Temple and Schur bounds for Fe₅ as a four-armed star

All 5 sites are Fe³⁺ (s = 5/2). H = Σ J Sᵢ·Sⱼ over 4 bonds (model values, cm⁻¹):
J = 60 on 1–2, 1–4
J = 50 on 1–3, 1–5
Bound E(S), the lowest energy of total spin S, and find the ground state's spin.

Bounds are rounded outwards (lower ones down, upper ones up), and the squared elements w and the terms of Schur's sum are rounded up. Errors and differences come from the printed numbers.

With S(…) summing spins, H is H₀ = 50 S₁·S(2,3,4,5) plus V = 10 S₁·S₂ + 10 S₁·S₄. If S(2,5), S(2,4,5) and S(2,3,4,5) have spins a, b and c, H₀ has Kambe's levels ε = −25 c(c+1) + 25 S(S+1) − 218.75. Piece by piece,
  10 S₁·S(2,4) ≥ −10×(5/2)×(5 + 1) = −150
So V ≥ −150.

By Weyl, a sector's nth level is at least its nth ε − 150; ρ is this bound for n = 2. Its first Kambe state has ⟨H⟩ = η ≥ E, where each bond of V adds J × projection factors × the dot product of the groups it joins. V's squared elements w to other states follow from 6j symbols, and only nonzero ones are listed. Temple gives E ≥ η − Σw/(ρ − η) if η < ρ. The Schur complement gives E ≥ L if L < ρ and Σ w/(ε − 150 − L) ≤ η − L.

S = 15/2, 56 multiplets: (a, b, c) = (5, 15/2, 10) at ε = −1375, (4, 13/2, 9) at −875, (5, 13/2, 9) at −875, (5, 15/2, 9) at −875, …
  η = −1375 + 10×(1/4)×(−55/2) + 10×(1/4)×(−55/2) = −1512.5, and ρ = −1025.
  To (4, 13/2, 9) at −875: w = 10²×1575/608 < 259.1
  To (5, 13/2, 9) at −875: w = (10 − 2×10)²×525/608 < 86.35
  To (5, 15/2, 9) at −875: w = (10 + 10)²×525/1216 < 172.7
  Temple: E ≥ −1512.5 − 518.15/487.5 ≥ −1513.563.
  Schur: L = −1513.561 works, as 259.1/488.561 + 86.35/488.561 + 172.7/488.561 ≤ 0.5304 + 0.1768 + 0.3535 = 1.0607 ≤ 1.061.

S = 13/2, 79 multiplets: (a, b, c) = (4, 13/2, 9) at ε = −1250, (5, 13/2, 9) at −1250, (5, 15/2, 9) at −1250, (3, 11/2, 8) at −800, …
  η = −1250 + 10×(2/9)×(−25) + 10×(5/18)×(−25) = −1375. The lowest ε is degenerate, so Weyl's E ≥ −1400 stands.

Diagonalization certifies −1513.44322 ≤ E(15/2) ≤ −1513.44321. Errors from that upper end, relative to η − E ≈ −1512.5 + 1513.44321 = 0.94321, with Schur and Ritz keeping the lowest Kambe states exactly:
  Weyl: ≥ −1525 (1225%)
  Temple: ≥ −1513.563 (13%)
  1 state: ≥ −1513.561 (12%), ≤ −1512.5 (100%)
  4 states: ≥ −1513.44354 (0.035%), ≤ −1513.4403 (0.31%)
  10 states: ≥ −1513.44322 (<0.01%), ≤ −1513.44321 (<0.01%)
Second-order perturbation theory, −1512.5 − 259.1/500 − 86.35/500 − 172.7/500 ≈ −1513.536, is too low by 9.8% of η − E.

For other spins Weyl gives E(11/2) ≥ −1275 from (3, 11/2, 8), E(9/2) ≥ −1150 from (2, 9/2, 7), E(17/2) ≥ −1100 from (5, 15/2, 10), and no less for the rest. So S = 15/2 is lowest, by between −1400 + 1513.44321 = 113.44321 and −1375 + 1513.44322 = 138.44322 cm⁻¹.